The mixture A₄B₄ in a two-dimensional trap, with Coulomb forces

Four bosons A of mass 2 and four bosons B of mass 3 move in ℝ², each with p²/2m + ½mx² (ħ = ω = 1). A pair at distance r has V = 1/r for AA, V = 0.5/r for AB and V = 0.25/r for BB. E is the ground-state energy.

Bounds, including those on the pairs' levels, are rounded outwards (lower ones down, upper ones up). The gap and its percentage come from the printed numbers.

The total mass is 8 + 12 = 20. Post's identity makes H − 1 a sum of pair terms ½wp² + ½kr² + V, with k = mm′/20 and w = (m + m′)²/(20mm′). Bazley's projection certifies their levels.
pair | number | k | w | √(wk) | first order | level ≥
AA | 6 | 1/5 | 1/5 | 0.2000 | 0.2000 + 1.7725 | 1.0481
AB | 16 | 3/10 | 5/24 | 0.2500 | 0.2500 + 0.9708 | 0.8431
BB | 6 | 9/20 | 1/5 | 0.3000 | 0.3000 + 0.5427 | 0.7018
So E ≥ 1 + 6 × 1.0481 + 16 × 0.8431 + 6 × 0.7018 = 24.9890.

The internal kinetic energy of A₄ and B₄ can be reshared, since any normalized mix of pᵢ − P/N, pⱼ − P′/N′ and two species' relative momentum is conjugate to r, with P and P′ their total momenta. A share s from N bosons of total mass M gives like pairs w = 4s/M, and n unlike pairs √w = Σ√(s(N − 1)²/Mn) + √((M + M′)²/20MM′n). A gives 0.42 (was 2/5) to AA and 0.58 (was 3/5) to AB; B gives 0.42 (was 2/5) to AB and 0.58 (was 3/5) to BB (0.51 s to optimize).
pair | w, rounded down | √(wk) | first order | level ≥
AA | 0.42 × 1/2 ≥ 0.21000 | 0.2049 | 0.2049 + 1.7510 | 1.0523
AB | [√(0.58 × 9/128) + √(0.42 × 3/64) + √(5/384)]² ≥ 0.20826 | 0.2500 | 0.2500 + 0.9709 | 0.8430
BB | 0.58 × 1/3 ≥ 0.19333 | 0.2950 | 0.2950 + 0.5473 | 0.6979
Now E ≥ 1 + 6 × 1.0523 + 16 × 0.8430 + 6 × 0.6979 = 24.9892.

From above take exp(−½Σar²), with a = −0.00852 for AA, 0.136 for AB and 0.255 for BB. A pair has ⟨r²⟩ = R and ⟨1/r⟩ = √(π/R), where R is its resistance in a network of conductances a. Modes within A have stiffness −4 × 0.00852 + 4 × 0.136 = 0.50992 and within B have stiffness 4 × 0.136 + 4 × 0.255 = 1.564. Energies are rounded up.
pair | R | (1/2)a(1/m + 1/m′) | (1/2)kR | ⟨V⟩ | all such pairs
AA | 2/0.50992 ≈ 3.9222 | −0.0042 | 0.3923 | 0.8950 | 7.6986
AB | (3/4)/0.50992 + (3/4)/1.564 + 1/2.176 ≈ 2.410 | 0.0567 | 0.3615 | 0.5709 | 15.8256
BB | 2/1.564 ≈ 1.279 | 0.0850 | 0.2878 | 0.3919 | 4.5882
With the centre of mass, E ≤ 29.1124.

So 24.9892 ≤ E ≤ 29.1124. The gap 4.1232 is 24% of the trial state's Σ|⟨V⟩| = 16.9, and resharing gained little. Gaussians of the unrounded widths overshoot the reshared levels by totals of 1.5706 for AA, 2.1217 for AB and 0.3444 for BB, leaving 0.0865 for the trial state's extra kinetic energy and rounding.

Scaling every V gives:
V for AB | A's share to AB | Post | reshared | upper
0.1/r | 0.61 | 12.849 | 12.851 | 13.318
2/r | 0.6 | 52.665 | 52.665 | 68.611